Proving the ground-state spin of a seven-site cluster with 14 bonds as the repulsion varies

The seven sites have one orbital each, and the 14 bonds are 1–2–3, 4–5–6, 1–3, 1–4, 1–5, 1–6, 1–7, 2–4, 2–5, 2–6, 2–7 and 4–7. The Hamiltonian is H = −t Σ hᵢⱼ + U Σ nᵢ↑nᵢ↓, where hᵢⱼ = Σσ (c†ᵢσ cⱼσ + h.c.) hops along a bond. Here t = 1, so energies are in units of t.

E(S) is the finite model's lowest energy with four electrons and total spin S. Which spin is lowest at each point of 0.25 ≤ U ≤ 1.5?

Lower bounds are rounded down, intervals where the spin is proved are rounded inwards, and those that contain a crossing outwards. Percentages come from the printed intervals.

The one-electron levels are −4.335, −0.618, −0.389, 0.543, 1, 1.618 and 2.181, so four free electrons close a shell below a gap of 0.229. Values on a grid prove nothing in between, but each E is a minimum of functions linear in U, and so is concave. It therefore lies above the chord through any two lower bounds, between their points, and below the straight line ⟨H(U)⟩ of any one trial state, whose slope is that state's number of doubly occupied sites. The lower bounds below come from verified Cholesky factorizations (the numbers of multiplets are 196 for S = 0 and 210 for S = 1; 0.1 s in all), and the lines from the lowest state at each point, rounded upwards.

U | E(0) ≥ | line above E(0) | E(1) ≥ | line above E(1) | other spins ≥
0.25 | −9.7387 | −9.9016 + 0.652U | −9.5881 | −9.6761 + 0.3523U | −4.7995
0.8 | −9.4034 | −9.8584 + 0.569U | −9.4029 | −9.6602 + 0.3219U | −4.7995
1 | −9.2924 | −9.8333 + 0.5411U | −9.3396 | −9.6508 + 0.3114U | −4.7995
1.5 | −9.1126 | −9.5836 + 0.3141U | −9.1902 | −9.62 + 0.2866U | −4.7995

The lines above E(0) from U = 0.25 and 0.8 meet at U ≈ 0.5205, at a height of −9.5622. The nearest rival chord, under E(1), is at −9.4970 there and clears both ends too, so S = 0 on that whole interval. Between U = 1 and 0.8, the chord under E(0) minus the line −9.6508 + 0.3114U above E(1) goes from 0.0470 to −0.00172, which gives S = 1 from 1 down to 0.808. The points were chosen one at a time, each near the middle of a long stretch that was still open. Using every interval's chords and the lines from its two ends, they decide this much:

point added | proved | share of the range left open
0.25 and 1.5 | S = 0 on (0.25, 0.7); S = 1 on (1.14, 1.5) | 35%
1 | S = 0 on (0.25, 0.77); S = 1 on (0.84, 1.5) | 5.6%
0.8 | S = 0 on (0.25, 0.8011); S = 1 on (0.8031, 1.5) | 0.16%

The singlet and the triplet cross somewhere in 0.8011 ≤ U ≤ 0.8031. At U = 0.8 their lines' slopes are 0.569 and 0.3219, so raising U favours the triplet.